Which solvable potential comes closest to the Hulthén potential?

In the continuum in three dimensions, H = −½∇² + V(r) in atomic units, with V(r) = −0.2/(e^(0.2r) − 1). With n radial nodes, bound the level (n = 0, ℓ = 1) by pointwise comparison with solvable potentials. Errors, in brackets, are relative to the binding energy.

Bounds are rounded outwards (lower ones down, upper ones up); bounds on U − W may have an extra margin. Errors and the gap come from the printed numbers.

Let U be V plus the centrifugal term. If U − W ≥ c everywhere, min–max puts each level above c plus W's level, and U − W ≤ c puts it below. Each c is proved in interval arithmetic, for rounded parameters. Only some of the forms tried are listed. On each side the last is the best, leaving aside any that barely improves on a simpler one. Errors are measured from the middle of the node count's interval.

For n = 0, ℓ = 1, U = −0.2/(e^(0.2r) − 1) + 1/r², and a validated node count gives −0.041887 < E < −0.041886.
- The Eckart form, W = ½[s(s − 1)α²/sinh²(αr) − bα coth(αr)], has the level ½[−b²/(2n + 2s)² − α²(n + s)²] if b > 2α(n + s)². With α = 0.11, s = 2 and b = 2.02: W = 0.0121/sinh²(0.11r) − 0.1111 coth(0.11r) and U − W ≥ 0.109276, tightest at r ≈ 4.0. Adding ½[−(2.02/4)² − 0.22²] ≈ −0.151713 gives E ≥ −0.04244 (1.3%).
- The Coulomb form, W = ½[s(s − 1)/r² − b/r], has the level ½[−b²/(2n + 2s)²]. With s = 2 and b = 1.88: W = 1/r² − 0.94/r and U − W ≤ 0.07189, tightest at r ≈ 4.3. Adding ½[−(1.88/4)²] ≈ −0.11045 gives E ≤ −0.0385 (8.1%).
- Eckart, with α = 0.1, s = 2 and b = 2: W = 0.01/sinh²(0.1r) − 0.1 coth(0.1r) and U − W ≤ 0.103583, tightest at r = 0. Adding ½[−(2/4)² − 0.2²] ≈ −0.145000 gives E ≤ −0.04141 (1.1%).
- From above, the search found no gain from moving s away from 2 in the Coulomb form.
The gap is 2.5%. This is how far the two best curves lie from U:
r | 1.6 | 3 | 5.1 | 8 | 12
probability inside r | 2% | 15% | 51% | 85% | 98%
Eckart, below | 0.00216 | 0.00020 | 0.00012 | 0.00088 | 0.00188
Eckart, above | 0.00027 | 0.00031 | 0.00042 | 0.00064 | 0.00103